The monomer–dimer gas on the stacked kagome lattice

The infinite stacked kagome lattice has sites A, B and C in each cell (r₁,r₂,r₃). The bonds are A–A(0,0,1), A–B, A–B(−1,0,0), A–C, A–C(0,−1,0), B–B(0,0,1), B–C, B–C(1,−1,0), C–C(0,0,1) and their translates, where a bare letter means cell 0. Dimers cover bonds, no two sharing a site, with activity z = 1. Bound the pressure p = lim (ln Z)/N per site.

Bounds are rounded outwards (lower ones down, upper ones up). Gaps and percentages come from the printed numbers.

By Heilmann–Lieb the matching polynomial's roots are real, with squares x ≤ 4(6 − 1) = 20. So p is the mean of g(x) = ½ ln(1 + x), whose derivatives alternate in sign. By Godsil, ⟨xᵏ⟩ counts closed walks of length 2k on the tree of self-avoiding paths.

From any site, the paths of 1, 2, … steps number 6, 30, 146, 698, 3306, and the closed walks of 2, 4, … steps 6, 6² + 6×5 = 66, 6³ + 2×6×30 + 6×5² + 146 = 872, then 12610 and 192456.
With two rings of 3 bonds per cell, the mean first departs from that on the tree of all non-reversing paths at k = 3: 876 − 6×2/3 = 872.

For k = 0, 1, …, the moments mₖ = ⟨xᵏ⟩ begin 1, 6, 66, 872, 12610, 192456, 3044500, 49408568. The means of (20 − x)xᵏ begin 14, 54, 448, 4830, 59744, 804620.

A Gauss, Radau or Lobatto rule replaces the spectrum by a few weighted nodes with the same moments up to order K, fixing none, one or both ends of x's range as nodes. The others are the roots of a polynomial that is orthogonal under the weight which vanishes at those ends. The rule integrates a Hermite interpolant of g, whose remainder has one sign, so rules with a node at 0 give lower bounds and the others upper bounds.
K = 1: Lobatto gives (7/10) g(0) + (3/10) g(20), so p ≥ 0.456.
   Gauss gives g(6), so p ≤ 0.973.
K = 2: Radau gives (5/11) g(0) + (6/11) g(11), so p ≥ 0.677.
   Radau gives (98/113) g(27/7) + (15/113) g(20) ≈ 0.6853 + 0.2021, so p ≤ 0.888.
K = 3: Lobatto gives (839/2240) g(0) + 0.5561 g(224/27) + (219/3160) g(20) ≈ 0 + 0.620 + 0.105, so p ≥ 0.725.
   Gauss, from the roots of 15x² − 238x + 438, gives 0.6664 g(2.125) + 0.3336 g(13.74) ≈ 0.380 + 0.449, so p ≤ 0.829.
K = 4: Radau, from the roots of 219x² − 4527x + 17969, gives 0.29278 g(0) + 0.48516 g(5.358) + 0.22206 g(15.31) ≈ 0 + 0.4487 + 0.3100, so p ≥ 0.758.
   Radau, from the roots of 839x² − 10857x + 15029, gives 0.5828 g(1.576) + 0.3778 g(11.36) + 0.03941 g(20) ≈ 0.276 + 0.475 + 0.060, so p ≤ 0.811.
K = 5: Lobatto, from the roots of 15029x² − 265584x + 859103, gives 0.2572 g(0) + 0.4499 g(4.263) + 0.2694 g(13.41) + 0.02346 g(20) ≈ 0 + 0.3736 + 0.3594 + 0.0357, so p ≥ 0.768.
   Gauss, from the roots of 5261x³ − 133798x² + 829073x − 731362, gives 0.4811 g(1.054) + 0.36133 g(8.1051) + 0.1576 g(16.27) ≈ 0.1731 + 0.3991 + 0.2245, so p ≤ 0.797.
K = 6: Radau, from the roots of 365681x³ − 11043139x² + 93659606x − 193859033, gives 0.2160 g(0) + 0.39114 g(3.0651) + 0.2758 g(10.23) + 0.1171 g(16.90) ≈ 0 + 0.2743 + 0.3335 + 0.1689, so p ≥ 0.776.
   Radau, from the roots of 2209449x³ − 49512821x² + 261767814x − 187525487, gives 0.43364 g(0.8469) + 0.35166 g(6.779) + 0.20035 g(14.78) + 0.014349 g(20) ≈ 0.133 + 0.361 + 0.276 + 0.022, so p ≤ 0.792.

Gaps are relative to the last row's midpoint, p ≈ 0.784, and K = 9 is skipped.
K | p ≥ | p ≤ | gap/p
6 | 0.776 | 0.792 | 2.0%
7 | 0.7793 | 0.7880 | 1.1%
8 | 0.7816 | 0.7866 | 0.64%
10 | 0.7832 | 0.7849 | 0.22%
11 | 0.78347 | 0.78442 | 0.12%
These rules and 11 exact moments took 1 s. The Mayer series begins 3 − 33/2 + 436/3 − 6305/4 ≈ −1444, with growing terms. At K = 8, knowing only x ≤ 40 gives p ≤ 0.7874, and having no ceiling p ≤ 0.7880, which multiply the gap by 1.2 and 1.3.

The covered share of the sites is ρ = ⟨zx/(1 + zx)⟩. Its derivatives in x alternate too, and the rules without the top node are Padé approximants. These are the first few.
ρ ≤ 6z/(1 + 6z) ≤ 0.8572
ρ ≥ 6z/(1 + 11z) = 0.5000
ρ ≤ (90z + 438z²)/(15 + 238z + 438z²) ≤ 0.7642
ρ ≥ (1314z + 12708z²)/(219 + 4527z + 17969z²) ≥ 0.6173
ρ ≤ (31566z + 455562z² + 731362z³)/(5261 + 133798z + 829073z² + 731362z³) ≤ 0.7170
K = 11 gives 0.6785 ≤ ρ ≤ 0.6838. The Bethe approximation, which ignores rings, gives p ≈ 0.78499, and that lies 0.073% of p above the upper bound. As z → ∞, the upper rule for ½⟨ln x⟩ puts the entropy of close-packed dimers at most 0.5273 per site, where the Brègman–Kahn–Lovász bound ln(6!)/12 is 0.5483.